Temple's bound with a proved gap for a 12-site piece of the triangular lattice in the Hubbard model

The sites, with one orbital each, lie on a triangular grid:

     1
   2   3
 4       5   6   7
   8   9      10  11
    12

The 16 nearest-neighbour bonds are 1–2–3, 5–6–7, 8–9, 10–11, 1–3, 2–4, 3–5, 4–8, 5–9, 6–10, 7–10, 7–11, 8–12 and 9–12. The Hamiltonian is H = −t Σ hᵢⱼ + Σ εᵢnᵢ + U Σ nᵢ↑nᵢ↓, where hᵢⱼ = Σσ (c†ᵢσ cⱼσ + h.c.) hops along a bond. Here t = 1 and U = 4, so energies are in units of t. The site energy εᵢ is 3 on sites 1 and 12, and 0 elsewhere.

With five electrons and total spin 1/2, this finite lattice model has 8,580 multiplets, with energies E₀ ≤ E₁ ≤ …. We bound E₀ from both sides, using only products of the Hamiltonian with vectors.

Bounds are rounded outwards: lower ones (including Temple's ρ) down, and upper ones (the mean energies) up. Differences and percentages come from the printed numbers.

Temple's inequality says that a state with mean energy m and variance σ² gives E₀ ≥ m − σ²/(ρ − m), provided that m < ρ ≤ E₁. It follows from ⟨(H − E₀)(H − ρ)⟩ ≥ 0. A Ritz value for E₁ is an upper bound, so it can't serve as ρ. But the repulsion is positive, so no level Eⱼ falls as U grows, and at U = 0 all are known. The one-electron levels are −2.7059, −2.2315, −1.4495, −1.1465, −0.0560, 0.8372, 1 (twice), 1.6101, 2.1813, 3.4495 and 3.5113. Listing their occupations from the lowest up, the free doublets begin:

level | occupations | energy
E₀ | 221 | −11.3243
E₁ | 2201 | −11.0213
E₂ | 212 | −10.5423
E₃–E₄ | 2111 | −10.2393
E₅ | 122 | −10.0679
E₆ | 2102 | −9.9363
E₇ | 22001 | −9.9308
E₈–E₉ | 1211 | −9.7649
E₁₀ | 1202 | −9.4619
E₁₁ | 2021 | −9.4573
E₁₂ | 2012 | −9.1543

The free E₁ gives ρ = −11.022, but at U = 4 the best trial state has m = −9.8915174, which is above it. So start from E₁₂ ≥ −9.155 and raise U in steps, with the start and the steps planned from the numerical low spectrum up to the final U. Eⱼ ≥ x means that at most j levels lie below x, so finding i of them in a window under x leaves at most j − i below the window, there and at all larger U. Residuals verify each value to 10⁻⁴ (0.2 s in all, without the planning).

U | known | eigenvalues found below that | conclusion
0.5 | E₁₂ ≥ −9.155 | −9.1673, −9.1980 | E₁₀ ≥ −9.199
1.05 | E₁₀ ≥ −9.199 | −9.2218, −9.2889, −9.3089, −9.3937, −9.4665, −9.6151 | E₄ ≥ −9.616
1.35 | E₄ ≥ −9.616 | −9.6262 | E₃ ≥ −9.627
1.9 | E₃ ≥ −9.627 | −9.6327 | E₂ ≥ −9.633
3.8 | E₂ ≥ −9.633 | −9.65392 | E₁ ≥ −9.655

So ρ = −9.655 is valid at U = 4, whereas such a chain from E₈ or E₁₀ is estimated to end near −10.13 or −10.01. The trial states are Lanczos vectors grown from the free ground doublet, which has Σ⟨nᵢ↑nᵢ↓⟩ = 2×0.0016 + 2×0.0638 + 2×0.0665 + 0.0164 + 0.0318 + 0.0510 + 2×0.0851 + 0.0303 = 0.5635, and so m ≈ −11.3243 + 4×0.5635. The tridiagonal matrix begins with −9.07, −0.89, 3.27, 0.29, 3.97 on its diagonal and 2.52, 3.20, 6.44, 4.51 beside it. Lehmann's bound is Temple's for the vector of the same Krylov space that makes it highest. Widths are shares of the 0.822 that m gains in all.

Lanczos steps | m ≥ E₀ | σ² | ρ − m | Temple | width | Lehmann | width
0 | −9.070 | 6.34 | −0.585 | no bound | – | no bound | –
1 | −9.7839 | 0.762 | 0.1289 | −15.7 | 720% | −15.4 | 683%
2 | −9.8467 | 0.213 | 0.1917 | −10.96 | 135% | −10.72 | 106%
3 | −9.878 | 0.0933 | 0.223 | −10.30 | 51% | −10.15 | 33%
4 | −9.886 | 0.0346 | 0.231 | −10.04 | 19% | −9.981 | 12%
6 | −9.890 | 0.00377 | 0.235 | −9.907 | 2.1% | −9.901 | 1.3%
8 | −9.891433 | 0.000489 | 0.236433 | −9.8936 | 0.26% | −9.8928 | 0.17%
10 | −9.891498 | 0.000086 | 0.236498 | −9.89187 | 0.045% | −9.89172 | 0.027%
12 | −9.891512 | 0.000031 | 0.236512 | −9.89165 | 0.017% | −9.891570 | 0.0071%
15 | −9.8915174 | 0.0000033 | 0.2365174 | −9.891532 | 0.0018% | −9.891525 | 0.00092%

Taking E₀ ≈ −9.8915174, after three steps the upper bound is off by 0.014 and Temple's by 0.41. The inequality allows the admixed states to sit at ρ, 0.237 above E₀, while their typical excitation energy σ²/(m − E₀) is 0.0933/0.014 ≈ 6.7. The numerical E₁ ≈ −9.613 in place of ρ would narrow Temple's last bracket by a factor of 1.18. Temple's last bound is −9.891532, and Lehmann's best gives −9.891525 ≤ E₀ ≤ −9.8915174. This doublet is nondegenerate, with the next at least 0.2365174 higher.